The monomer–dimer gas on a three-dimensional net with coordination 5

The infinite net has sites A, B, C and D in each cell (r₁,r₂,r₃). The bonds are A–B, A–B(−1,0,0), A–C, A–D, A–D(0,1,−1), B–B(0,0,1), B–C, C–C(0,0,1), C–D, D–D(0,0,1) and their translates, where a bare letter means cell 0. Dimers cover bonds, no two sharing a site, with activity z = 2. Bound the pressure p = lim (ln Z)/N per site.

Bounds are rounded outwards (lower ones down, upper ones up). Gaps and percentages come from the printed numbers.

By Heilmann–Lieb the matching polynomial's roots are real, with squares x ≤ 4(5 − 1) = 16. So p is the mean of g(x) = ½ ln(1 + 2x), whose derivatives alternate in sign. By Godsil, ⟨xᵏ⟩ counts closed walks of length 2k on the tree of self-avoiding paths.

From A, the paths of 1, 2, … steps number 5, 20, 76, 298, 1116, and the closed walks of 2, 4, … steps 5, 5² + 5×4 = 45, 5³ + 2×5×20 + 5×4² + 76 = 481, then 5603 and 68765.
From B or D, the paths of 1, 2, … steps number 5, 20, 78, 294, 1120, and the closed walks of 2, 4, … steps 5, 5² + 5×4 = 45, 5³ + 2×5×20 + 5×4² + 78 = 483, then 5649 and 69537.
From C, the paths of 1, 2, … steps number 5, 20, 76, 286, 1088, and the closed walks of 2, 4, … steps 5, 5² + 5×4 = 45, 5³ + 2×5×20 + 5×4² + 76 = 481, then 5591 and 68341.
With two rings of 3 bonds per cell, the mean first departs from that on the tree of all non-reversing paths at k = 3: 485 − 6×2/4 = 482.

For k = 0, 1, …, the moments mₖ = ⟨xᵏ⟩ begin 1, 5, 45, 482, 5623, 69045, 877386, 11427288. The means of (16 − x)xᵏ begin 11, 35, 238, 2089, 20923, 227334.

A Gauss, Radau or Lobatto rule replaces the spectrum by a few weighted nodes with the same moments up to order K, fixing none, one or both ends of x's range as nodes. The others are the roots of a polynomial that is orthogonal under the weight which vanishes at those ends. The rule integrates a Hermite interpolant of g, whose remainder has one sign, so rules with a node at 0 give lower bounds and the others upper bounds.
K = 1: Lobatto gives (11/16) g(0) + (5/16) g(16), so p ≥ 0.546.
   Gauss gives g(5), so p ≤ 1.199.
K = 2: Radau gives (4/9) g(0) + (5/9) g(9), so p ≥ 0.817.
   Radau gives (121/141) g(35/11) + (20/141) g(16) ≈ 0.857 + 0.248, so p ≤ 1.105.
K = 3: Lobatto gives (199/544) g(0) + (875/1564) g(34/5) + (55/736) g(16) ≈ 0 + 0.7500 + 0.1306, so p ≥ 0.880.
   Gauss, from the roots of 20x² − 257x + 385, gives 0.65180 g(1.7313) + 0.3482 g(11.12) ≈ 0.4875 + 0.5477, so p ≤ 1.036.
K = 4: Radau, from the roots of 385x² − 6425x + 20711, gives 0.2854 g(0) + 0.4783 g(4.365) + 0.2363 g(12.32) ≈ 0 + 0.544 + 0.383, so p ≥ 0.927.
   Radau, from the roots of 1393x² − 14649x + 16471, gives 0.5687 g(1.280) + 0.3887 g(9.236) + 0.04262 g(16) ≈ 0.361 + 0.577 + 0.075, so p ≤ 1.013.
K = 5: Lobatto, from the roots of 16471x² − 235123x + 615753, gives 0.2501 g(0) + 0.44075 g(3.4551) + 0.2836 g(10.82) + 0.02553 g(16) ≈ 0 + 0.4558 + 0.4424 + 0.0446, so p ≥ 0.942.
   Gauss, from the roots of 5911x³ − 121359x² + 609861x − 437252, gives 0.4694 g(0.8570) + 0.3615 g(6.604) + 0.1691 g(13.07) ≈ 0.2343 + 0.4797 + 0.2791, so p ≤ 0.994.
K = 6: Radau, from the roots of 218626x³ − 5318719x² + 36409451x − 60827347, gives 0.2095 g(0) + 0.381789 g(2.47357) + 0.2823 g(8.296) + 0.1264 g(13.56) ≈ 0 + 0.3403 + 0.4047 + 0.2109, so p ≥ 0.955.
   Radau, from the roots of 1232038x³ − 22291577x² + 95529453x − 55623901, gives 0.4229 g(0.6888) + 0.34776 g(5.5118) + 0.2137 g(11.89) + 0.01568 g(16) ≈ 0.1831 + 0.4324 + 0.3430 + 0.0274, so p ≤ 0.986.

Gaps are relative to the last row's midpoint, p ≈ 0.971, and some odd K are skipped.
K | p ≥ | p ≤ | gap/p
6 | 0.955 | 0.986 | 3.2%
7 | 0.960 | 0.980 | 2.1%
8 | 0.965 | 0.977 | 1.2%
10 | 0.9684 | 0.9731 | 0.48%
12 | 0.9697 | 0.9717 | 0.21%
These rules and 12 exact moments took 2 s. The Mayer series begins 5 − 45 + 1928/3 − 11246 ≈ −10643, with growing terms. At K = 8, knowing only x ≤ 32 gives p ≤ 0.979, and having no ceiling p ≤ 0.980, which multiply the gap by 1.2 and 1.3.

The covered share of the sites is ρ = ⟨zx/(1 + zx)⟩. Its derivatives in x alternate too, and the rules without the top node are Padé approximants. These are the first few.
ρ ≤ 5z/(1 + 5z) ≤ 0.9091
ρ ≥ 5z/(1 + 9z) ≥ 0.5263
ρ ≤ (100z + 385z²)/(20 + 257z + 385z²) ≤ 0.8390
ρ ≥ (1925z + 14800z²)/(385 + 6425z + 20711z²) ≥ 0.6562
ρ ≤ (29555z + 340800z² + 437252z³)/(5911 + 121359z + 609861z² + 437252z³) ≤ 0.7954
K = 12 gives 0.7417 ≤ ρ ≤ 0.7508. The Bethe approximation, which ignores rings, gives p ≈ 0.9726, and that lies 0.093% of p above the upper bound. As z → ∞, the upper rule for ½⟨ln x⟩ puts the entropy of close-packed dimers at most 0.4365 per site, where the Brègman–Kahn–Lovász bound ln(5!)/10 is 0.4788.